7 repelling beads joined by 7 springs

Classical beads a to g move in a plane. Each of the springs ab, bc, be, cd, ce, cg, ef has the energy r²/2, and each of the 21 pairs of beads adds −ln r, r being their distance. Springs can cross. Enclose the lowest energy E₀.

Bounds are rounded outwards (lower ones down, upper ones up), the best c down, and energies in other dimensions up. Unless stated otherwise, gaps come from the printed bounds.

For any w > 0, −ln r ≥ m(w) − wr²/2 with m = (1 + ln w)/2, and equality at w = 1/r². Giving each pair a weight w leaves Σ m(w) plus a quadratic form in the positions, with the matrix Ω = L − L(w), where L is the springs' graph Laplacian and L(w) that of the weights. So Ω ⪰ 0 proves E₀ ≥ Σ m(w).

Equal weights. The degrees are 1, 3, 4, 1, 3, 1, 1, and det(λ − L) = λ(λ − 1)(λ² − 5λ + 3)(λ³ − 8λ² + 16λ − 7). Its lowest nonzero root, 0.6086, must cover the eigenvalue 7w of L(w), so w = 0.08694 (rounded down) and E₀ ≥ −15.15.

Paths. There are 7, 9, 5 pairs at graph distances D = 1, 2, 3. Try w = c/D². By Cauchy–Schwarz a pair's r² is at most D times the sum of r² along a shortest path, so it loads each spring there by c/D, shared equally among such paths. The loads, divided by c, are
bc cd ce cg: 1 + 3/2 + 2/3 = 3.1667
ab ef: 1 + 2/2 + 3/3 = 3
be: 1 + 2/2 + 1/3 = 2.3333
Loads up to 1 keep Ω ⪰ 0, so c ≈ 0.3158. The unrounded c gives m ≈ −0.0763, −0.7695, −1.1750 and E₀ ≥ −13.34. Testing Ω directly allows c = 0.3552, for −12.10.

Free weights. E is convex in the Gram matrix of the beads, so its minimum in 6 dimensions is easy to find, and its unrounded distances give the best w, here rounded down.
pairs | D | r | w | m | r in 2D
ab ef | 1 | 1.731 | 0.333 | −0.0498 | 1.73
bc ce | 1 | 1.813 | 0.304 | −0.0954 | 1.83
be | 1 | 1.501 | 0.444 | 0.0940 | 1.47
cd cg | 1 | 1.758 | 0.323 | −0.0651 | 1.75
ac cf | 2 | 3.441 | 0.0844 | −0.7361 | 3.46
ae bf | 2 | 3.059 | 0.106 | −0.6222 | 3.02
bd bg de eg | 2 | 3.296 | 0.092 | −0.6930 | 3.09–3.56
dg | 2 | 2.229 | 0.201 | −0.3022 | 2.10
ad ag df fg | 3 | 4.723 | 0.0448 | −1.0528 | 4.30–5.22
af | 3 | 4.236 | 0.0557 | −0.9439 | 4.15
Ω has the diagonal 0.331, 1.629, 2.577, 0.202, 1.629, 0.331, 0.202, and exact elimination finds only the positive pivots 0.331, 0.286, 1.59, 0.002, 0.02, 0.0005. So E₀ ≥ −11.273. Weights of 14 digits (<0.01 s) give −11.255, and with the best of 150 descents in 2D,
−11.255 ≤ E₀ ≤ −11.191.

Relative to the spring energy, which the virial theorem fixes at 10.5, the gap is 38% with equal weights, 20% with paths, 8.7% with the best c and 0.61% with free weights. The relaxed optimum spans 3 dimensions (numerically), with Σx² = 18.7, 10.1, 2.48 along its principal axes. The trial has Σx² = 19.6, 11.9. Of the gap, from unrounded values, 0.4% is the quadratic form Ω, and the tangents lose 99.6%, led by the rows of ad (60.2%), bd (32.1%) and dg (5.1%). The best energies found in 1D (−8.036) and in 3D (−11.254) obey the same bound.